3 to 20 fermions held together by a Coulomb-plus-linear potential

N identical fermions move in the three-dimensional continuum at zero total momentum, with H = Σpᵢ²/2m + Σv(rᵢⱼ) over all pairs and v(r) = r − 2/r. Units are ħ = m = 1. They have two spin states. Bound the bottom E of the spectrum when these hold 2 + 1, 10 + 10 or 18 + 2 particles.

Bounds are rounded outwards (lower ones down, upper ones up), with each boson energy in the summary rounded up. Gaps come from the printed numbers.

Pairs. At zero total momentum H is the sum over pairs of ap² + v with a = 2/N (Hall–Post), so an even pair is above that operator's lowest even level, and an odd pair above its lowest odd one. Even pairs outnumber odd ones by at most Σ(column − row) over the Young diagram whose columns are the spin populations.
Stars. H is also half the sum, over each choice of a central particle, of the others moving independently around it in ap² + v with a = 1/(N − 1) (Lévy-Leblond). They must fill its levels by Pauli's rule. Let Fₙ be the sum of the lowest n states; labels such as 1p count the levels within a partial wave. A spin state with n particles then contributes [(N − n)Fₙ + nFₙ₋₁]/2.
Upper bounds come from determinants of oscillator orbitals, the lowest being exp(−r²/2s), filled in the order x, y, z, xx, xy, xz, yy, …. With Q quanta, their internal kinetic energy is (Q + (3/2)(N − 1))/2s, and their potential energy is a sum of Talmi integrals Iₖ, the means of v in the densities r²ᵏ exp(−r²/2s). As v is concave in r², any tangent α + λr² lies above it, and that solvable problem bounds E from the same side (envelope theory).

N = 2 + 1. At a = 2/3 the even and odd levels are at least −0.628 and 1.610. The diagram gives 0, so on average at least 1.5 of the 3 pairs are odd, and E ≥ 1.5 × (−0.628) + 1.5 × 1.610 ≥ 1.473. At a = 1/2 the lowest states are at or above −1.315 (1s) and 1.167 (1p ×3), so E ≥ 0.5 F₂ + 2 F₁ = 0.5 × (−0.148) + 2 × (−1.315) ≥ −2.704. The determinant has Q = 1 and ⟨H⟩ = 2/s + (3/2)I₀ + (3/2)I₁. At s = 0.408, I₀, I₁, … ≈ −1.479, −0.3065, so ⟨H⟩ ≈ 4.902 − 2.678 and E ≤ 2.224. The tangent at r = 1.37 has α ≈ −1.505 and λ ≈ 0.7539, so E ≤ 3α + 4√(6λ) ≤ 3.993.

N = 10 + 10. At a = 1/10 the even and odd levels are at least −9.851 and −2.025. The diagram gives −80, so at least 135 of the 190 pairs are odd, and E ≥ 55 × (−9.851) + 135 × (−2.025) ≥ −816. At a = 1/19 the lowest states are at or above −18.922 (1s), −4.491 (1p ×3), −4.439 (2s) and −1.591 (1d ×5), so E ≥ 10 F₁₀ + 10 F₉ = 10 × (−44.789) + 10 × (−43.198) ≥ −880. The determinant has Q = 30 and ⟨H⟩ = 29.25/s + (1945/64)I₀ + (1725/16)I₁ − (705/32)I₂ + (945/16)I₃ + (945/64)I₄. At s = 0.0667, I₀, I₁, … ≈ −5.767, −3.570, −2.636, −2.071, −1.673, so ⟨H⟩ ≈ 439 − 649 and E ≤ −210. The tangent at r = 0.743 has α ≈ −3.666 and λ ≈ 3.111, so E ≤ 190α + 58.5√(40λ) ≤ −43.

N = 18 + 2. At a = 1/10 the even and odd levels are at least −9.851 and −2.025. The diagram gives −152, so at least 171 of the 190 pairs are odd, and E ≥ 19 × (−9.851) + 171 × (−2.025) ≥ −534. At a = 1/19 the lowest states are at or above −18.922 (1s), −4.491 (1p ×3), −4.439 (2s), −1.591 (1d ×5), −1.492 (2p ×3), −1.441 (3s) and −0.363 (1f ×7), so E ≥ F₁₈ + 9 F₁₇ + 9 F₂ + F₁ = 1 × (−52.158) + 9 × (−51.795) + 9 × (−23.413) + 1 × (−18.922) ≥ −748. The determinant has Q = 40 and ⟨H⟩ = 34.25/s + (361/32)I₀ + (9085/64)I₁ − 130I₂ + (7199/32)I₃ − (4293/32)I₄ + (4861/64)I₅. At s = 0.0929, I₀, I₁, … ≈ −4.749, −2.842, −2.014, −1.504, −1.139, −0.8560, so ⟨H⟩ ≈ 369 − 446 and E ≤ −77. The tangent at r = 0.916 has α ≈ −2.817 and λ ≈ 1.847, so E ≤ 190α + 68.5√(40λ) ≤ 54.

Summary. The first bound puts every pair in the even level. The gap is between the best lower bound and the upper one, relative to the trial state's kinetic energy.
N | no Pauli rule | parity | stars | upper bound | gap
2 + 1 | −1.884 | 1.473 | −2.704 | 2.224 | 15% (parity)
10 + 10 | −1872 | −816 | −880 | −210 | 138% (parity)
18 + 2 | −1872 | −534 | −748 | −77 | 124% (parity)
Subtracting the energy of a Gaussian state of as many bosons proves that antisymmetry costs at least 1.473 + 1.180 = 2.653 for N = 3, −816 + 1584 = 768 for N = 10 + 10 and −534 + 1584 = 1050 for N = 18 + 2.